Magnetization steps of spins 1/2 and 3/2 on a wheel of 14 with spokes to alternate sites

Sites 1, 3, 5, 7, 9, 11, 13, 15 have spin s = 3/2; sites 2, 4, 6, 8, 10, 12, 14 have spin s = 1/2. H = Σ J Sᵢ·Sⱼ over 21 bonds:
J = 1 on the path 1–2–…–14, 1–14, 1–15, 3–15, 5–15, 7–15, 9–15, 11–15, 13–15
Bound the lowest energy E(S) of each total spin. With M the total Sᶻ, which M are provably the ground state's in H − hM?

Bounds on E(S) are rounded outwards (lower ones down, upper ones up), and the largest ε is rounded up. Gaps, steps and percentages come from the printed numbers.

The polarized state has E(31/2) = 14×0.75 + 7×2.25 = 26.25. A magnon Σ uᵢS⁻ᵢ lowers this by ε if εuᵢ = Σⱼ J sⱼ(uᵢ − uⱼ). Here Σⱼ J sⱼ is 2.5 on {1,3,5,7,9,11,13}, 3 on {2,4,6,8,10,12,14} and 10.5 on {15}, which leads to ε(ε² − 16ε + 93/2)(ε⁶ − (33/2)ε⁵ + (219/2)ε⁴ − (2981/8)ε³ + (10929/16)ε² − (10197/16)ε + 15093/64)² = 0. The largest ε is the top root of ε² − 16ε + 93/2, just under 12.1834. With each spin split into 2s spins 1/2, magnons are bosons whose hard cores and SᶻSᶻ repulsion (J > 0) only raise the energy, so E(31/2 − k) ≥ 26.25 − 12.1834k, and ε is the saturation field.

For S = 25/2, split H − 9.1M into solvable pieces and their symmetry images, whose minima add up to a lower bound. S(A) sums the spins on the sites A, and a ⊗ b → c gives the sizes of two spins and of their sum. M′ is a piece's own M:
  S₁·S(2,14) − 2.6M′ is least at 3/2 ⊗ 1 → 5/2: 1.5 − 2.6×(5/2) = −5 [7 images]
  0.2 S₁₅·S(1,3,5,7,9) − 1.3M′ is least at 3/2 ⊗ 15/2 → 6: 0.2×(−12.75) − 1.3×6 = −10.35 [7 images]
Bonds in several pieces get their full J: 5×0.2 = 1 on 1–15 (and bonds equivalent by symmetry). The pieces' fields total 2.6 + 5×1.3 = 9.1 on 1, 3, 5, 7, 9, 11, 13; 2×2.6 = 5.2 on 2, 4, 6, 8, 10, 12, 14; 7×1.3 = 9.1 on 15. The field missing on single spins costs at most 7×3.9×(1/2) = 13.65. The sum is −7×5 − 7×10.35 − 13.65 = −121.1, so at M = S, E(S) ≥ −121.1 + 9.1S.

A moment bound minimizes ⟨H⟩ requiring only ⟨O†O⟩ ≥ 0 for spin polynomials O of a given degree (at degree 3, scalars and vectors on connected sites), and that S² acts as S(S+1) in the moments used. From degree 2 it also uses two facts about a sector's lowest state: ⟨[H, Sᵢ·Sⱼ×Sₖ]⟩ = 0, and ⟨[O, [H, O]]⟩ ≥ 0 for O = Σ c Sᵢ·Sⱼ. At S = 25/2 the sizes are 12 (<0.1 s), 399 (0.9 s) and 1206 (3 s) moments. Certified bounds on E(S), with the pieces retuned for each S:
S | multiplets | magnons ≥ | pieces ≥ | degree 1 ≥ | degree 2 ≥ | degree 3 ≥ | trial ≤
29/2 | 14 | 14.066 | 13.858 | −17.833 | 14.065 | 14.066 | 14.067
27/2 | 98 | 1.883 | 2.652 | −22.688 | 2.967 | 2.968 | 2.969
25/2 | 462 | −10.301 | −7.275 | −27.175 | −7.002 | −7.001 | −7.000
23/2 | 1658 | −22.484 | −12.578 | −31.305 | −11.310 | −11.173 | −11.162
21/2 | 4830 | −34.667 | −17.440 | −35.087 | −15.298 | −15.127 | −15.084
19/2 | 11,858 | −46.851 | −22.234 | −38.526 | −18.984 | −18.802 | −18.742
17/2 | 25,118 | −59.034 | −25.981 | −41.628 | −22.360 | −22.174 | −22.106
15/2 | 46,606 | −71.218 | −29.195 | −44.396 | −25.414 | −25.228 | −25.161
13/2 | 76,454 | −83.401 | −31.250 | −46.832 | −28.127 | −27.943 | −27.908
11/2 | 111,370 | −95.584 | −31.250 | −48.940 | −30.375 | −30.357 | −30.355
9/2 | 143,974 | −107.768 | −31.250 | −48.064 | −28.441 | −28.396 | −28.357
7/2 | 163,954 | −119.951 | −31.250 | −45.175 | −26.504 | −26.433 | −26.360
5/2 | 161,238 | −132.135 | −31.250 | −42.264 | −24.570 | −24.473 | −24.365
3/2 | 130,202 | −144.318 | −31.250 | −39.309 | −22.643 | −22.519 | −22.373
1/2 | 72,982 | −156.501 | −31.250 | −36.197 | −20.725 | −20.576 | −20.389

Relative to the spectrum's width, about 26.25 + 30.355 = 56.605, the worst gaps to the trial energies are 240% for magnons (at S = 1/2), 19% for pieces (at S = 1/2), 56% for degree 1 (at S = 29/2), 0.59% for degree 2 (at S = 1/2) and 0.33% for degree 3 (at S = 1/2).

M = S is lowest wherever its trial energy − hS is below the lower bound − hS′ of every other spin S′. That proves these steps below saturation:
  M = 11/2 between h = 0 and −27.943 + 30.355 = 2.412
  M = 13/2 between h = −27.908 + 30.357 = 2.449 and −25.228 + 27.908 = 2.68
  M = 15/2 between h = −25.161 + 27.943 = 2.782 and −22.174 + 25.161 = 2.987
  M = 17/2 between h = −22.106 + 25.228 = 3.122 and −18.802 + 22.106 = 3.304
  M = 19/2 between h = −18.742 + 22.174 = 3.432 and −15.127 + 18.742 = 3.615
  M = 21/2 between h = −15.084 + 18.802 = 3.718 and −11.173 + 15.084 = 3.911
  M = 23/2 between h = −11.162 + 15.127 = 3.965 and −7.001 + 11.162 = 4.161
  M = 25/2 between h = −7 + 11.173 = 4.173 and 2.968 + 7 = 9.968
  M = 27/2 between h = 2.969 + 7.001 = 9.97 and 14.066 − 2.969 = 11.097
  M = 29/2 between h = 14.067 − 2.968 = 11.099 and 26.25 − 14.067 = 12.183
The widest of these, at 25/31 of the full M, spans 48% of the saturation field. With the upper and lower bounds swapped, the same test shows that S = 1/2, 3/2, 5/2, 7/2 and 9/2 are never lowest at any h ≥ 0. The graph is bipartite, so Lieb–Mattis gives S = 11/2 at h = 0 without any numerics.